Inner projections for two charged anyons with statistics parameter 3/4 in a trap

Two anyons in a plane gain the phase exp(iπα), α = 3/4, on exchange, and their wavefunction vanishes at contact. They have H = ½(p₁² + p₂² + r₁² + r₂²) + V in oscillator units, with V = 1/r at distance r. E is the third level with relative angular momentum −2 + α and an unexcited centre of mass.

Bounds are rounded outwards (lower ones down, upper ones up). Gaps come from the printed numbers.

Write the state as f(r) times the free r^(5/4) exp(−r²/4). On f, H = 13/4 + K + V, and means ⟨…⟩ have the weight r^(7/2) exp(−r²/2). Here Krᵏ = k rᵏ − k(k + 5/2) rᵏ⁻², so Kr = −(7/2)/r + r, Kr² = −9 + 2r², Kr³ = −(33/2)r + 3r³ and Kr⁴ = −26r² + 4r⁴. Its levels are 0, 2, 4, 6, 8, … ⟨Krᵏ⟩ = 0 and ⟨r⟩ = μ = √2 Γ(11/4)/Γ(9/4) ≈ 2.007553 give ⟨r⁻¹⟩ = (2/7)μ, ⟨r²⟩ = 9/2, ⟨r³⟩ = (11/2)μ, ⟨r⁴⟩ = 117/4, ⟨r⁵⟩ = (165/4)μ, ⟨r⁶⟩ = 1989/8, ⟨r⁷⟩ = (3135/8)μ, ⟨r⁸⟩ = 41769/16 and ⟨r⁹⟩ = (72105/16)μ.

Schwarz's inequality gives V ≥ |g⟩⟨g|/⟨g²/V⟩ for any g. Choosing g = (K − ε)f makes this weaker repulsion solvable: it lifts as many of K's levels above ε as the quadratic form G = ⟨fg⟩ + ⟨g²/V⟩ has negative directions. Try f = 1 − (4/9)r² + (4/117)r⁴, with Kf = 4 − (16/9)r² + (16/117)r⁴ and 1/V = r:
⟨f²⟩ = ⟨1 − (8/9)r² + (280/1053)r⁴ − (32/1053)r⁶ + (16/13689)r⁸⟩ = 1 − 4 + 70/9 − 68/9 + 119/39 = 32/117
⟨rf²⟩ = ⟨r − (8/9)r³ + (280/1053)r⁵ − (32/1053)r⁷ + (16/13689)r⁹⟩ = μ − (44/9)μ + (3850/351)μ − (4180/351)μ + (24035/4563)μ = (2000/4563)μ.
So G ≈ 0.87993(ε − 4)² − 0.27350(ε − 4), negative from 4.000 to 4.311. Hence E − 13/4 ≥ 4.310.

At ε = 4.457, one of three levels must be lifted:
f = 1 + 0.09039r − 0.216r² − 0.2107r³ + 0.07303r⁴
g ≈ −0.316365/r − 2.513 + 3.16407r − 1.36807r² + 0.30699r³ − 0.0333747r⁴ (used unrounded)
⟨fg⟩ ≈ −0.19417
⟨g²/V⟩ ≈ 0.19384.
G ≈ −0.00033 < 0, so E − 13/4 ≥ 4.457. Bazley's projection on 3, 4, 8, 16 and 32 of K's eigenfunctions gives 4.365, 4.416, 4.4501, 4.4573 and 4.45927.

Building f from the first n of 1, r, r², …, with Rayleigh–Ritz in the same, encloses E − 13/4. Gaps are relative to V's shift of this level, about 0.460.
n | lower | upper | gap | time
6 | 4.4600179 | 4.4600261 | 0.0018% | 20 ms
8 | 4.4600256758 | 4.4600256791 | 7.2×10⁻⁷% | 30 ms
So 7.7100256758 ≤ E ≤ 7.7100256791.